Testing second-order perturbation theory for a quartic single well

A particle on the line has H = −d²/dx² + V with V = x⁴ + x³/10 + 4x² (ħ²/2m = 1). E₀ is its lowest energy. Let C be the energy through second order in P = x⁴ + x³/10. First order is too high and the second-order term is negative, which suggests E₀ ≥ C. Prove or refute this.

Bounds are rounded outwards (lower ones down, upper ones up), energy variances are rounded up, and in the proof C is rounded towards E₀. Gaps and percentages come from the rounded numbers as printed.

Without P the state is φ = e^(−x²), at energy 2. Averaging over the normalized φ², x is Gaussian with mean 0 and variance 1/4, so ⟨x⟩ = 0, ⟨x²⟩ = 1/4, ⟨x³⟩ = 0, ⟨x⁴⟩ = 3/16, ⟨x⁵⟩ = 0, ⟨x⁶⟩ = 15/64, ⟨x⁷⟩ = 0 and ⟨x⁸⟩ = 105/256. Then the first order is ⟨x⁴ + x³/10⟩ = 3/16. The correction gφ solves −g″ + 4xg′ = −x⁴ − x³/10 + 3/16, and matching powers gives g = −x⁴/16 − x³/120 − 3x²/32 − x/80. The second order is
  ⟨g(P − 3/16)⟩ = ⟨−x⁸/16 − 7x⁷/480 − 227x⁶/2400 − 7x⁵/320 + 67x⁴/6400 + x³/640 + 9x²/512 + 3x/1280⟩ = −105/4096 − 227/10240 + 201/102400 + 9/2048 = −1061/25600
so C = 2 + 3/16 − 1061/25600 = 54939/25600 < 2.146055.

Let E₁ be the next level. The harmonic potential V₀ = 49x²/9 has levels eₙ = (7/3)(2n + 1). Since
  V − V₀ + 3/5 = x⁴ + x³/10 − 13x²/9 + 3/5 = (x² + x/20 − 3/4)² + (3/80)(x + 1)² + 7x²/450 ≥ 0
min–max gives E₁ ≥ 7 − 3/5 = 32/5. If E₁ ≥ ρ, then (H − E₀)(H − ρ) ≥ 0, so a state of mean energy η < ρ and variance σ² gives Temple's bounds η − σ²/(ρ − η) ≤ E₀ ≤ η.

For ψ = φ = e^(−9x²/8), (H − 2)ψ = (x⁴ + x³/10 − 17x²/16 + 1/4)φ. Averaging over the normalized φ², x is Gaussian with mean 0 and variance 2/9, so ⟨x²⟩ = 2/9, ⟨x³⟩ = 0, ⟨x⁴⟩ = 4/27, ⟨x⁵⟩ = 0, ⟨x⁶⟩ = 40/243, ⟨x⁷⟩ = 0 and ⟨x⁸⟩ = 560/2187. Then
  (ψ, (H − 2)ψ) = ⟨x⁴ + x³/10 − 17x²/16 + 1/4⟩ = 4/27 − 17/72 + 1/4 = 35/216
  ‖(H − 2)ψ‖² = ⟨x⁸ + x⁷/5 − 423x⁶/200 − 17x⁵/80 + 417x⁴/256 + x³/20 − 17x²/32 + 1/16⟩ = 560/2187 − 47/135 + 139/576 − 17/144 + 1/16 = 65557/699840
so η = 2 + 35/216 = 467/216 and σ² = 65557/699840 − (35/216)² < 0.0675. Thus E₀ ≥ 467/216 − 0.0675/(32/5 − 467/216) > 2.146109. That exceeds C, so the claim is true here.

So 2.146109 ≤ E₀ ≤ 2.162038, a gap of 0.74% of the zero-point energy. Numerically (uncertified) E₀ ≈ 2.1585986. On the same scale the lower bound misses it by 0.58%, and the upper by 0.16%. C ≈ 2.1460547 lies below the numerical E₀ by 0.58% of that scale.